Weighted cluster bounds for the depleted Kondo model on the martini lattice at n = 1

Spin-½ electrons move on an infinite two-dimensional lattice with sites A, B, C and D in each cell. Each site i of kind B, C or D also has a localized spin ½, labelled i′. Each cell's bonds, with the far end's cell offset in brackets, are of two types:
  α (spokes): A–B, C–A(1,0), D–A(0,1)
  β (triangles): B–C, B–D, C–D
Each site has three bonds.

  H = −Σ_bonds t T_ij + Σ_sites J_K S_i·S_i′,

with T_ij = Σ_σ (c†_iσ c_jσ + h.c.), n_i = n_i↑ + n_i↓ and S_i the spin at i. Here t = 1; J_K = 0 on A; J_K = 3 on B, C and D. There is n = 1 electron per site, and e is the ground-state energy per site. How well do clusters of 2 to 6 sites, and stars, bound e from below?

Bounds are rounded outwards (lower ones down, upper ones up), and levels are rounded down unless marked “about”. Unless stated otherwise, gaps and percentages come from the printed numbers.

Single bonds. Sharing each site's terms equally among its bonds writes H as a sum of two-site operators h.
  α, 3 per cell (1 = A, 2 = B): h = −T_12 + S_2·S_2′. With N = 0 to 4 electrons the lowest levels are 0, −0.375 − 0.125√73 ≥ −1.4431, −2.0610, −0.375 − 0.125√73 ≥ −1.4431 and 0.
  β, 3 per cell (1 = B, 2 = C): h = −T_12 + (S_1·S_1′ + S_2·S_2′). The levels are 0, −0.25 − 0.5√7 ≥ −1.5729, −2.3074, −0.25 − 0.5√7 ≥ −1.5729 and 0.
The minima add, so e ≥ [3 × (−2.061) + 3 × (−2.3074)]/4 = −3.2763.

Stars. Give each site its own terms and half of each of its bonds. Its neighbours then enter through a single orbital 2, with hopping ½√(Σt²).
  A: Σt² = 3 × 1², so h = −√0.75 T_12, with lowest levels 0, −0.5√3 ≥ −0.8661, −√3 ≥ −1.7321, −0.5√3 ≥ −0.8661 and 0 for N = 0 to 4.
  B, C and D: Σt² = 3 × 1², so h = −√0.75 T_12 + 3 S_1·S_1′, with lowest levels 0, −1.125 − 0.125√129 ≥ −2.5448, −2.6315, −1.125 − 0.125√129 ≥ −2.5448 and 0 for N = 0 to 4.
So e ≥ [−1.7321 + 3 × (−2.6315)]/4 ≥ −2.4067.

Upper bounds come from trial states. Uncorrelated sites, filled at random so as to minimize just the on-site terms, have energy −1.6875. A Fermi sea among frozen local spins (hardly any net spin) gives e ≤ −1.6464. Separate strips holding 11/12 of the bonds, in matrix-product states of bond dimension 120, give e ≤ −2.1439. A gap is the distance from a lower bound to −2.1439, relative to the energy −1.6875 + 2.1439 = 0.4564 gained over the uncorrelated sites.

Anderson's clusters. Averaging a ground state over the lattice's symmetries keeps its energy and gives equivalent terms equal means. The equivalent sites are B ~ C ~ D. So if a cluster operator h has the same total coefficient, for each type of term, as one cell of H − μ Σ n_i, then 4e − 4μ = ⟨h⟩, which is at least the lowest level λ of h over all sectors of particle number and Sᶻ. Each bound has its own best μ, and a cluster's means refer to a mixture of the lowest states of h with the right density. The table gives the lower bound on e when each total is shared equally, and when the shares are optimized. Sites are named by position, so B10 is site B of cell (1,0).
row | sites | shape | bonds | largest sector | equal weights | optimized | gap | seconds
(a) | A00 B00 C00 | path | 1α 1β | 28 | −2.7813 | −2.4957 | 77% | <0.1
(b) | A00 B00 C00 D00 | triangle, one dangling site | 1α 3β | 173 | −2.8189 | −2.2886 | 32% | 0.1
(c) | A00 B00 C00 D00 A01 | triangle, two dangling sites | 2α 3β | 650 | −2.4665 | −2.2800 | 30% | 0.3
(d) | A00 B00 C00 D00 A01 A10 | triangle, three dangling sites | 3α 3β | 2136 | −2.2598 | −2.2598 | 25% | 0.4
With equal weights (b) loses to some smaller cluster.

Number the sites as listed, from 1. Row (a) has bonds α 12, β 23. Its optimized weights, at μ = 0, round to
  h = −3 T_12 − 3 T_23 + 9 S_2·S_2′.
With 0, 1, 2, … electrons the lowest levels are about 0.00, −8.80, −9.983, −9.983, −9.983, −8.80, 0.00. The proved minimum gives e ≥ −9.9827/4 ≥ −2.4957.

Row (b) has bonds α 12, β 23 24 34. Its optimized weights, at μ = −0.05, round to
  h = −3 T_12 − 2.99(T_23 + T_24)/2 − 0.01 T_34 + 8.99 S_2·S_2′ + 0.01(S_3·S_3′ + S_4·S_4′)/2 + 0.05 n_1 + 0.17 n_2 − 0.02(n_3 + n_4)/2.
The levels are about 0.00, −8.21, −8.953, −8.956, −8.956, −8.953, −8.946, −8.10, 0.40. The proved minimum gives e ≥ [−8.9563 − 0.05 × 4]/4 ≥ −2.2891. A separate certificate, not shown, has less rounded coefficients, and its own minimum over all particle numbers gives −2.2886.

Row (c) has bonds α 12 45, β 23 24 34. In its certificate, at μ = −0.04, h is the sum over rows of the coefficient times the average of the operators.
operators | equal share | mean at equal shares (uncertified) | optimized coefficient, rounded
T_ij on β bonds, total −3:
  T_23, T_34 | 2/3 | 0.44 | −1.53
  T_24 | 1/3 | 0.48 | −1.47
S_i·S_i′ on B, C and D, total 9:
  S_2·S_2′, S_4·S_4′ | 2/3 | −0.31 | 9
  S_3·S_3′ | 1/3 | −0.68 | 0
n_i on B, C and D, total 0.12:
  n_2, n_4 | 2/3 | 1.00 | 0.13
  n_3 | 1/3 | 1.00 | −0.01
The terms that leave no choice add −3(T_12 + T_45)/2 + 0.04(n_1 + n_5)/2.
The levels are about 0.00, −4.97, −8.37, −8.73, −8.960, −8.960, −8.960, −8.59, −8.23, −4.60, 0.32. The proved minimum gives e ≥ [−8.9602 − 0.04 × 4]/4 ≥ −2.2801. A separate certificate with less rounded coefficients gives −2.2800. Equal weights let ⟨S_2·S_2′⟩ exceed ⟨S_3·S_3′⟩ by 0.37, and the optimum brings both to about −0.46.

Reweighting (c) gains 0.1865, or 58% of its gap at equal weights. By the unrounded bounds of separate runs, reweighting only S_i·S_i′ gives 91% of that gain, only T_ij gives under 1% and only n_i gives under 1%. Reweighting all but S_i·S_i′ gives under 1%, all but T_ij gives 91% and all but n_i gives over 99%.

The gap 0.1361 of (c) splits among the terms of H by the difference of their uncertified means:
term | coefficient per site | mean in the bound | in the best trial state | part of the gap
T_ij on α bonds | −0.75 | 1.1390 | 0.7141 | 0.319
T_ij on β bonds | −0.75 | 0.5293 | 0.4535 | 0.057
S_i·S_i′ on B, C and D | 2.25 | −0.4572 | −0.5637 | −0.240

Result: −2.2598 ≤ e ≤ −2.1439, a gap of 25%. The lower bound comes from row (d), by a separate certificate that is not shown.